Choosing N-representability conditions beyond P, Q and G: 8 electrons in 6 orbitals of nitrous oxide

Nitrous oxide (N₂O, SMILES [N-]=[N+]=O, with its heavy atoms numbered from the left). It lies along z. Bond lengths in Å: N1–N2 1.10; N2–O 1.15. We keep 8 electrons in 6 localized RHF/cc-pVDZ orbitals, and freeze the other 14. Filled in the mean field: 1 = σ(N2–O), 2 = πy(N1–N2), 3 = px(O), 4 = py(O). Empty: 5 = πy*(N1–N2–O), 6 = σ*(N2–O).

H = Σ h_pq E_pq + ½ Σ (pq|rs)(E_pq E_rs − δ_qr E_ps), where E_pq = a_p†a_q + b_p†b_q, and a and b annihilate up and down electrons. Our bounds are for this finite model, defined by these rounded integrals, with h_pq = h_qp, (pq|rs) = (qp|rs) = (rs|pq) and all others zero. All energies are in millihartree.
h11 = −5716, h22 = −3444, h33 = −4370, h44 = −4366, h55 = −3257, h66 = −4077, h16 = 271, h24 = −356, h25 = 588, h45 = −326
(11|11) = 939, (11|22) = 452, (11|33) = 642, (11|44) = 642, (11|55) = 516, (11|66) = 842, (22|22) = 587, (22|33) = 327, (22|44) = 336, (22|55) = 552, (22|66) = 433, (33|33) = 688, (33|44) = 625, (33|55) = 398, (33|66) = 653, (44|44) = 688, (44|55) = 417, (44|66) = 653, (55|55) = 562, (55|66) = 506, (66|66) = 830
(12|12) = 22, (13|13) = 62, (14|14) = 62, (15|15) = 27, (16|16) = 198, (23|23) = 2, (24|24) = 23, (25|25) = 155, (26|26) = 16, (34|34) = 31, (35|35) = 7, (36|36) = 37, (45|45) = 91, (46|46) = 37, (56|56) = 33
(11|16) = −10, (11|24) = 72, (11|25) = −153, (11|45) = 43, (22|16) = 92, (22|24) = −4, (22|25) = −9, (22|45) = −88, (33|16) = −121, (33|24) = 33, (33|25) = −70, (33|45) = 113, (44|16) = −121, (44|24) = 36, (44|25) = −74, (44|45) = 133, (55|16) = 65, (55|24) = 6, (55|25) = −22, (55|45) = −53, (66|16) = −50, (66|24) = 60, (66|25) = −140, (66|45) = 71
(12|14) = 25, (12|15) = −21, (12|26) = 17, (12|46) = 4, (12|56) = −24, (13|36) = −28, (14|15) = −12, (14|26) = 15, (14|46) = −28, (14|56) = −35, (15|26) = −19, (15|46) = −18, (15|56) = 21, (16|24) = 13, (16|25) = −45, (16|45) = −93, (23|34) = 1, (24|25) = −56, (24|45) = 8, (25|45) = −17, (26|46) = 7, (26|56) = −20, (34|35) = 10, (46|56) = 6

How cheaply can we bound the energy E of the lowest singlet to within 0.07? The variational 2-RDM (two-electron reduced density matrix) lower bound, or bootstrap, is a semidefinite program. Its unknowns are the one- and two-body moments (expectation values), and it minimizes ⟨H⟩ under conditions that the true state meets. The moments that it finds, the minimizer, need not be those of any state. They can be taken real, and averaged over spin rotations and the changes of orbitals' signs that leave H unchanged. We start with the sum rules ⟨N⟩ = 8, ⟨E_pq N⟩ = 8⟨E_pq⟩ and ⟨S²⟩ = 0, and with ⟨O†O⟩ ≥ 0 for every O that removes two electrons (the P condition), adds two (Q) or moves one (G). At each step we try further conditions, going on to larger ones, up to a limit, if none gains much. We shortlist them by their results, and from that list keep the cheapest that meets the target, or else the cheapest that gains at least three quarters as much as the best.

For orbital 1, say, n1 = E11, m1 = 2 − n1, S1 is its spin, and z1, s1 and d1 project on zero, single and double occupation. A configuration lists the number of electrons in each orbital. The upper bound comes from a trial state, here the lowest singlet eigenvector, at −21256.404. Its main configurations, with their weights rounded down, are 222200 95.7%, 202220 2.0%, 222020 0.55%, 212120 0.48%, 122111 0.48%, 022202 0.29%. Numbers are computed in floating point unless they are called proved. Proved bounds are rounded outwards. Unproved energies and gains can be off by 1 in their last digit, as we round them so that they add up. Working uses the printed numbers, an expectation value given without working uses the unrounded moments, and a 0 may be a small number rounded.

Step 1. P, Q and G give −21258.101, which leaves a gap of 1.697. We show a few of the moments, rounded, in units of 10⁻⁵. We mostly pick ones that differ a lot from the trial state's, or that a test below depends on.
moment | meaning | trial state | minimizer
d6 | σ*(N2–O) doubly occupied | 385 | 490
z3 | px(O) empty | 35 | 51
z4 | py(O) empty | 616 | 791
m2n6 | holes in πy(N1–N2) times electrons in σ*(N2–O) | 153 | 424
n5n6 | electrons in πy*(N1–N2–O) times electrons in σ*(N2–O) | 683 | 1245
S5·S6 | spin correlation of πy*(N1–N2–O) and σ*(N2–O) | −168 | −217
E61² | a pair from σ(N2–O) to σ*(N2–O) | −11077 | −11965
Against the trial state, the minimizer changes the terms of H that move no electrons by +2.37. Among the others, it saves most on moving a pair from σ(N2–O) to σ*(N2–O) (−1.76), then a pair from py(O) to πy*(N1–N2–O) (−1.27), then a pair from πy(N1–N2) to πy*(N1–N2–O) (−1.04).

Erdahl's T1 condition is ⟨O†O + OO†⟩ ≥ 0 for any sum O of products of three annihilators. The three-body terms cancel. T2 is like T1, but for products of a creator followed by two annihilators. The negative eigenvalues of the whole T1 matrix, over spin orbitals, add up to −1512 in those units, with most weight on products of the orbitals 455 (17%), 255 (14%), 146 (11%) and 166 (10%). Those of T2 add up to −12422, led by 5†16 (5%), 2†45 (5%), 4†25 (4%) and 1†45 (4%).

To find the numbered tests, we scan thousands of simple inequalities at the minimizer, and pick a few that it breaks, favouring short ones with a large estimated gain.

(1) W = 2 S1·S6 + S5·S6 vanishes unless σ*(N2–O) has an unpaired electron. If only orbital 1 has one too, W ≥ −3/2, and if only 5 has, W ≥ −¾. If both have, W is ¾ in the quartet and −¾ ± ½√3 in the doublets. So, rounding down, W ≥ −(13/8) s6.
⟨(13/8) s6 + 2 S1·S6 + S5·S6⟩ = (13/8)(491) + 2(−344) + (−217) ≈ −107, which is impossible. The trial state gives 28.9. Mixing in 107/135.9 ≈ 79% of the trial state would repair it, so alone it can close at most that much of the gap.

(2) An odd number of electrons in πy(N1–N2) and πy*(N1–N2–O) leaves a net spin. With Y = m2 − n5 + 1 and T = S2 + 2 S4 + S5, Y + 2Tz is odd, so its square is at least 1, and averaging over rotations gives 3Y² + 4T² ≥ 3.
⟨Y²⟩ = ⟨1 + 3 m2 − n5 + 2 z2 + 2 d5 − 2 m2n5⟩ = 100000 + 3(4790) − 7211 + 2(2144) + 2(3203) − 2(9544) = 98765
⟨T²⟩ = ⟨¾ s2 + 3 s4 + ¾ s5 + 4 S2·S4 + 2 S2·S5 + 4 S4·S5⟩ = ¾(502) + 3(934) + ¾(806) + 4(−335) + 2(−26) + 4(−435) = 651
⟨3Y² + 4T² − 3⟩ = 3(98765) + 4(651) − 300000 = −1101, which is impossible. The trial state gives 840.

(3) The spin of πy*(N1–N2–O) can couple to px(O) only while that holds one electron, and S3·S5 is −¾ in a singlet and ¼ in a triplet. So S3·S5 ≥ −¾ s3.
⟨¾ s3 + S3·S5⟩ = ¾(3) + (−20) = −17.75, which is impossible. The trial state gives 0.

Braces limit O to some orbitals. Three sets in braces give the orbitals for each of O's three factors. Doublet or quartet limits O to that spin. We can ask that a few orbitals have a positive reduced density matrix, with only the electron numbers and spins that the other orbitals can complete. Its higher moments are new unknowns, shared with any other condition on those orbitals.
A condition's cost is its number of Lagrange multipliers: one for an equation or inequality, and r(r + 1)/2 for each spin block with r rows, which makes 2034 for P, Q and G. Its least eigenvalue is that of its matrix at the current minimizer, in the moments' units, with a row for each distinct product of operators. Its gain is the rise in the bound when we add it and solve again. A density matrix has a row for each allowed state. Higher moments are chosen to make the least eigenvalue as large as possible, even where kept conditions share them.
To search for good orbitals for a type of condition, we estimate the gains of many choices, solve with up to three of the most promising, and list the best. Other candidates may just take the orbitals of a numbered test. In all we solve with 14 conditions, and list 8.
condition | cost | least eigenvalue | gain
(1) alone | 1 | – | 0.071
(3) alone | 1 | – | 0.019
quartet T2 on {3,5} | 3 | −12 | 0.019
(3) for every choice of orbitals | 30 | – | 0.021
T1 on {2,4,5} | 37 | −137 | 0.185
(2) for every choice of orbitals | 60 | – | 0.101
density matrix of {1,5,6} | 91 | −8.8 | 0.260
quartet T2 on {1,2,4,5,6}†{1,6}{5,6} | 120 | −98 | 0.331
We keep the density matrix of {1,5,6}, and the gap falls to 1.437.

Step 2.
moment | meaning | trial state | minimizer
z3 | px(O) empty | 35 | 47
n5n6 | electrons in πy*(N1–N2–O) times electrons in σ*(N2–O) | 683 | 1012
S1·S2 | spin correlation of σ(N2–O) and πy(N1–N2) | −48 | −107
S1·S3 | spin correlation of σ(N2–O) and px(O) | 0 | 11
E61² | a pair from σ(N2–O) to σ*(N2–O) | −11077 | −11695

The negative eigenvalues of T1 add up to −900, led by 456 (13%), 255 (13%), 166 (12%) and 455 (12%). Those of T2 add up to −8246, led by 4†25 (5%), 4†45 (4%), 5†16 (4%) and 1†45 (4%).

(4) The spin of px(O) can't pair fully with πy*(N1–N2–O) and σ*(N2–O) at once. They have spin j ≤ 1, and its product with a spin ½ is at least −(j + 1)/2. So S3·(S5 + S6) ≥ −s3.
⟨s3 + S3·S5 + S3·S6⟩ = 4 + (−16) + (−4) = −16, which is impossible. The trial state gives 0.

T2′ extends T2 by letting each of its two squares add its own single annihilators, on any of the same orbitals, to O.
(5) This tests the spins and occupations of σ(N2–O) and px(O) with the T2′ operators u = a3E31 and v = m3a1, writing (u,v) for ⟨u†v + vu†⟩.
(u,u) = ⟨m3 − z3 − 2 S1·S3⟩ = 97 − 47 − 2(11) = 28
(v,v) = ⟨m3 + 2 z3⟩ = 97 + 2(47) = 191
(u,v) = ⟨½ m3 + z3⟩ = ½(97) + 47 = 95.5
For O = 2u − v, (O,O) = 4(28) + 191 − 4(95.5) = −79, which is impossible. The trial state gives 0.

We solve with 18 conditions, and list 10.
condition | cost | least eigenvalue | gain
(5) alone | 1 | – | 0.018
quartet T2 on {3,5} | 3 | −9.1 | 0.022
density matrix of {1,3} | 15 | −5.1 | 0.022
T1 on {2,4,5} | 37 | −71 | 0.102
(4) for every choice of orbitals | 60 | – | 0.035
density matrix of {3,5,6} | 91 | −2.5 | 0.046
quartet T2 on {1,2,4,5,6}†{1,6}{5,6} | 120 | −42 | 0.119
T1 on {2,4,5,6} | 220 | −98 | 0.185
density matrices of {1,2,3}, {1,3,5} and {2,4,5} | 273 | −7.9 | 0.331
T2 on {1,4,6}†{2,5}{2,4,5} | 345 | −65 | 0.240
We keep the density matrices of {1,2,3}, {1,3,5} and {2,4,5}, and the gap falls to 1.106.

Step 3. The unit is now 10⁻⁴.
moment | meaning | trial state | minimizer
z4 | py(O) empty | 62 | 70
S1·S4 | spin correlation of σ(N2–O) and py(O) | −12 | −8
S5·S6 | spin correlation of πy*(N1–N2–O) and σ*(N2–O) | −17 | −12
E52² | a pair from πy(N1–N2) to πy*(N1–N2–O) | −2795 | −2836
E61² | a pair from σ(N2–O) to σ*(N2–O) | −1108 | −1159

The negative eigenvalues of T1 add up to −54, led by 256 (16%), 456 (15%), 166 (13%) and 156 (13%). Those of T2 add up to −520, led by 1†45 (4%), 6†16 (4%), 5†56 (4%) and 4†16 (3%).

A triangle inequality says that the probabilities of an occupation pattern on three spin orbitals and of its opposite have a nonnegative sum. The stability condition is ⟨[O†, [H, O]]⟩ ≥ 0 for every combination O of the E_pq, which keeps N and S and so can't lower the energy.
We solve with 14 conditions, and list 9.
condition | cost | least eigenvalue | gain
doublet T2 on {2,4,5}†{6}{2,4} | 78 | −3.8 | 0.050
quartet T2 on {1,2,4,5} | 300 | −4.0 | 0.133
quartet T2 on {2,4,5,6}†{1,5,6}{2,5,6} | 300 | −3.9 | 0.215
T2 on {1,4,6}†{2,5}{2,4,5} | 345 | −3.8 | 0.146
density matrices of {1,2,4}, {2,3,5}, {2,4,6} and {3,4,5} | 364 | −0.23 | 0.107
all triangle inequalities | 440 | 0 | 0.000
stability condition | 666 | – | 0.000
T2 on {1,2,4,5,6}†{1,4}{1,6} | 750 | −3.6 | 0.135
T1 on {1,2,4,5,6} | 875 | −6.4 | 0.342
We keep T1 on {1,2,4,5,6}, and the gap falls to 0.764.

Step 4. The unit is now 10⁻⁵.
moment | meaning | trial state | minimizer
z3 | px(O) empty | 35 | 58
m2m3 | holes in πy(N1–N2) times holes in px(O) | 3 | 99
m3n5 | holes in px(O) times electrons in πy*(N1–N2–O) | 8 | 139
S3·S4 | spin correlation of px(O) and py(O) | 0 | −7
E61² | a pair from σ(N2–O) to σ*(N2–O) | −11077 | −11434
Against the trial state, the minimizer changes the terms of H that move no electrons by +1.40. Among the others, it saves most on moving a pair from σ(N2–O) to σ*(N2–O) (−0.71), then a pair from πy(N1–N2) to πy*(N1–N2–O) (−0.49), then a pair from py(O) to πy*(N1–N2–O) (−0.43).

The negative eigenvalues of T1 add up to −98, led by 166 (51%), 466 (15%), 156 (12%) and 266 (3%). Those of T2 add up to −3417, led by 4†16 (4%), 1†45 (4%), 1†16 (3%) and 1†46 (3%).

(6) An odd number of electrons in py(O) leaves a net spin. With Y = m4 − 1 and T = 2 S3 + S4, Y + 2Tz is odd, so 3Y² + 4T² ≥ 3.
⟨Y²⟩ = ⟨1 − m4 + 2 z4⟩ = 98916
⟨T²⟩ = ⟨3 s3 + ¾ s4 + 4 S3·S4⟩ = 798
⟨3Y² + 4T² − 3⟩ = 3(98916) + 4(798) − 300000 = −60, which is impossible. The trial state gives 0.

We solve with 15 conditions, and list 9.
condition | cost | least eigenvalue | gain
(6) alone | 1 | – | 0.005
density matrix of {3,4} | 15 | −0.62 | 0.005
doublet T2 on {1,2,4}†{6}{1,2,4} | 171 | −22 | 0.036
quartet T2 on {2,4,5,6}†{1,5,6}{2,5,6} | 300 | −19 | 0.086
quartet T2 on {1,2,4,6} | 300 | −15 | 0.074
density matrices of {1,3,4}, {1,4,6}, {2,3,4} and {3,4,6} | 364 | −2.4 | 0.041
stability condition | 666 | – | 0.000
quartet T2 on {1,4,5,6}†{1,4,5,6}{2,4,5,6} | 820 | −45 | 0.303
T1 on {1,2,3,4,6} | 875 | −22 | 0.052
We keep quartet T2 on {1,4,5,6}†{1,4,5,6}{2,4,5,6}, and the gap falls to 0.461.

Step 5. The unit is now 10⁻⁴.
moment | meaning | trial state | minimizer
m2 | holes in πy(N1–N2) | 466 | 472
n5 | electrons in πy*(N1–N2–O) | 699 | 708
n5n6 | electrons in πy*(N1–N2–O) times electrons in σ*(N2–O) | 68 | 79
E61² | a pair from σ(N2–O) to σ*(N2–O) | −1108 | −1124
E51E62 | electrons from σ(N2–O) to πy*(N1–N2–O) and from πy(N1–N2) to σ*(N2–O) | 59 | 126

The negative eigenvalues of T1 add up to −5, led by 166 (67%), 156 (7%), 456 (7%) and 455 (5%). Those of T2 add up to −96, led by 4†16 (7%), 1†16 (6%), 2†16 (6%) and 1†25 (5%).

We solve with 14 conditions, and list 8.
condition | cost | least eigenvalue | gain
density matrices of {1,3,6}, {2,3,4} and {2,3,5} | 273 | −0.05 | 0.019
all triangle inequalities | 440 | 0.03 | 0.000
density matrix of {1,2,4,6} | 507 | −0.10 | 0.142
T1 on {1,3,4,5,6} | 875 | −1.6 | 0.044
density matrices of {1,2,4,5} and {1,2,4,6} | 1014 | −0.11 | 0.204
doublet T2 on {2,4,5,6}†{1,6}{1,2,4,5} | 1830 | −1.3 | 0.071
all of T1 | 2695 | −2.2 | 0.141
T2 on {1,2,4,6}†{1,4,5,6}{1,2,4,5,6} | 5476 | −1.9 | 0.132
We keep the density matrices of {1,2,4,5} and {1,2,4,6}, and the gap falls to 0.257.

Step 6.
moment | meaning | trial state | minimizer
m1 | holes in σ(N2–O) | 123 | 126
n5 | electrons in πy*(N1–N2–O) | 699 | 703
n6 | electrons in σ*(N2–O) | 137 | 140
E61² | a pair from σ(N2–O) to σ*(N2–O) | −1108 | −1117
E61E54 | electrons from σ(N2–O) to σ*(N2–O) and from py(O) to πy*(N1–N2–O) | 1308 | 1333

The negative eigenvalues of T1 add up to −3, led by 166 (39%), 156 (14%), 456 (13%) and 155 (7%). Those of T2 add up to −31, led by 5†56 (6%), 2†26 (6%), 1†16 (5%) and 2†25 (4%).

We solve with 13 conditions, and list 10.
condition | cost | least eigenvalue | gain
density matrices of {1,3,4}, {2,3,4}, {3,4,5} and {3,4,6} | 364 | 0 | 0.001
density matrix of {1,2,4,6} | 507 | 0 | 0.000
T1 on {1,2,3,4,5} | 875 | 0.26 | 0.000
quartet T2 on {1,2,4,5,6} | 1275 | −1.0 | 0.043
all of T1 | 2695 | −1.1 | 0.024
quartet T2 on {1,2,4,5,6}†{1,3,4,5,6}{2,3,4,5,6} | 2850 | −1.0 | 0.043
doublet T2 on {1,2,4,5,6}†{4,5,6}{1,2,4,5,6} | 5565 | −1.1 | 0.040
T2 on {1,2,3,4,5,6}†{1,3,5,6}{1,2,3,5,6} | 12270 | −0.54 | 0.018
T2′ on {1,2,4,5,6}†{1,2,3,4,5,6}{1,2,3,4,5,6} | 21378 | −2.4 | 0.224
all of T2′ | 30201 | −2.5 | 0.225
The last addition has cut the gain of the density matrix of {1,2,4,6} from 0.142 to 0.000. We keep T2′ on {1,2,4,5,6}†{1,2,3,4,5,6}{1,2,3,4,5,6}, and the gap falls to 0.033.

These six additions cost 24451, and meet the target. Leaving out each addition in turn would lose 0.000, 0.000, 0.000, 0.000, 0.008 and 0.224. So the density matrices of {1,2,4,5} and {1,2,4,6}, the costliest that the target can spare, could now be dropped, which would save 1014 and leave a gap of 0.041. For comparison, P, Q and G would leave 0.971 with all of T1 at a cost of 2695, or 0.039 with all of T2′ at a cost of 30201.

For the conditions that we kept, the Lagrange multipliers write H as a constant plus terms with nonnegative expectation values (a sum-of-squares certificate, too long to print). Rounding them and the trial state, checking in exact arithmetic and rounding the result outwards proves −21256.438 ≤ E ≤ −21256.404.
Evaluating the certificate in the trial state shows where the remaining gap is, rounded so as to add up: 0.001 in Q, 0.011 in G, 0.001 in the density matrices of {1,2,4,5} and {1,2,4,6} and 0.020 in T2′ on {1,2,4,5,6}†{1,2,3,4,5,6}{1,2,3,4,5,6}. The other conditions have under 0.001 each.